Densest packings on the chain that avoid given separations

The infinite chain has a site at every integer x, and R is the distance between two sites. Each site has an occupation n = 0 or 1. Pairs fall into symmetry classes, and no two particles may form a pair of an excluded class.

class | R² | example | pairs per site
4 | 16 | −3 to 1 | 1
5 | 25 | −4 to 1 | 1
7 | 49 | −5 to 2 | 1
8 | 64 | −5 to 3 | 1

Bound the greatest density θ of this hard-core gas, over all configurations, when the excluded classes are {4}, {4, 5}, {4, 5, 7} or {4, 5, 7, 8}.

An inequality that holds in every state of a small cluster can be averaged over all the cluster's symmetry images. That makes it a linear constraint on θ = ⟨n⟩ in any configuration, periodic or not. Below, a, b, c, … are the values on a cluster's sites, in order, and brackets give the classes of their pairs.

Excluding {4}.
On the pair a at −3, b at 1 [excluded], ⟨(1−a)(1−b)⟩ = 1 − 2θ ≥ 0. Hence θ ≤ 1/2.
With particles only where x ≡ 0, 1, 3, 6 mod 8 (8-site cell), θ = 1/2 is attained.

Excluding {4, 5}.
On the straight row a at 1, b at −3, c at 2, d at −2, e at 3, f at −1, g at 4, k at 0, l at 5 [ab, bc, cd, de, ef, fg, gk, kl, la excluded], one of a ≠ b, b ≠ c, c ≠ d, d ≠ e, e ≠ f, f ≠ g, g ≠ k, k ≠ l, l ≠ a must fail. Their failure rates obey 9(1 − 2θ) ≥ 1, or 4 − 9θ ≥ 0. Hence θ ≤ 4/9.
With particles only where x ≡ 0, 1, 2, 3 mod 9 (9-site cell), θ = 4/9 is attained.

Excluding {4, 5, 7}.
On the straight row a at 1, b at 5, c at 0, d at 4, e at −3 [ab, bc, cd, de, ea excluded], one of a ≠ b, b ≠ c, c ≠ d, d ≠ e, e ≠ a must fail. Their failure rates obey 5(1 − 2θ) ≥ 1, or 2 − 5θ ≥ 0. Hence θ ≤ 2/5.
On the straight row a at −4, b at −3, c at −2, d at 0, e at 2, f at 3, g at 4, add these lines, whose means follow the arrows:
  −2(b + f) − 4(a + g) − 5(c + e) → −22θ
  2(bc + ef) − 2(ab + fg) → 0, in a further class 1, with R² = 1
  3(ac + eg) − 3(cd + de) → 0, in a further class 2, with R² = 4
  2(ae + cg) − 4bf → 0, in a further class 6, with R² = 36
Over 29 allowed states the least sum is −8, so 4 − 11θ ≥ 0. Hence θ ≤ 4/11.
With particles only where x ≡ 0, 1, 2, 3 mod 11 (11-site cell), θ = 4/11 is attained.

Excluding {4, 5, 7, 8}.
On the straight row −4, 0, 4 [all pairs excluded], only one particle fits, so 1 − 3θ ≥ 0. Hence θ ≤ 1/3.
With particles only where x ≡ 0 mod 3 (3-site cell), θ = 1/3 is attained.

excluded classes | sites in the largest cluster that the bound uses | upper bound | packing's density | gap relative to that density
{4} | 2 | 1/2 | 1/2 | 0
{4, 5} | 9 | 4/9 | 4/9 | 0
{4, 5, 7} | 7 | 4/11 | 4/11 | 0
{4, 5, 7, 8} | 3 | 1/3 | 1/3 | 0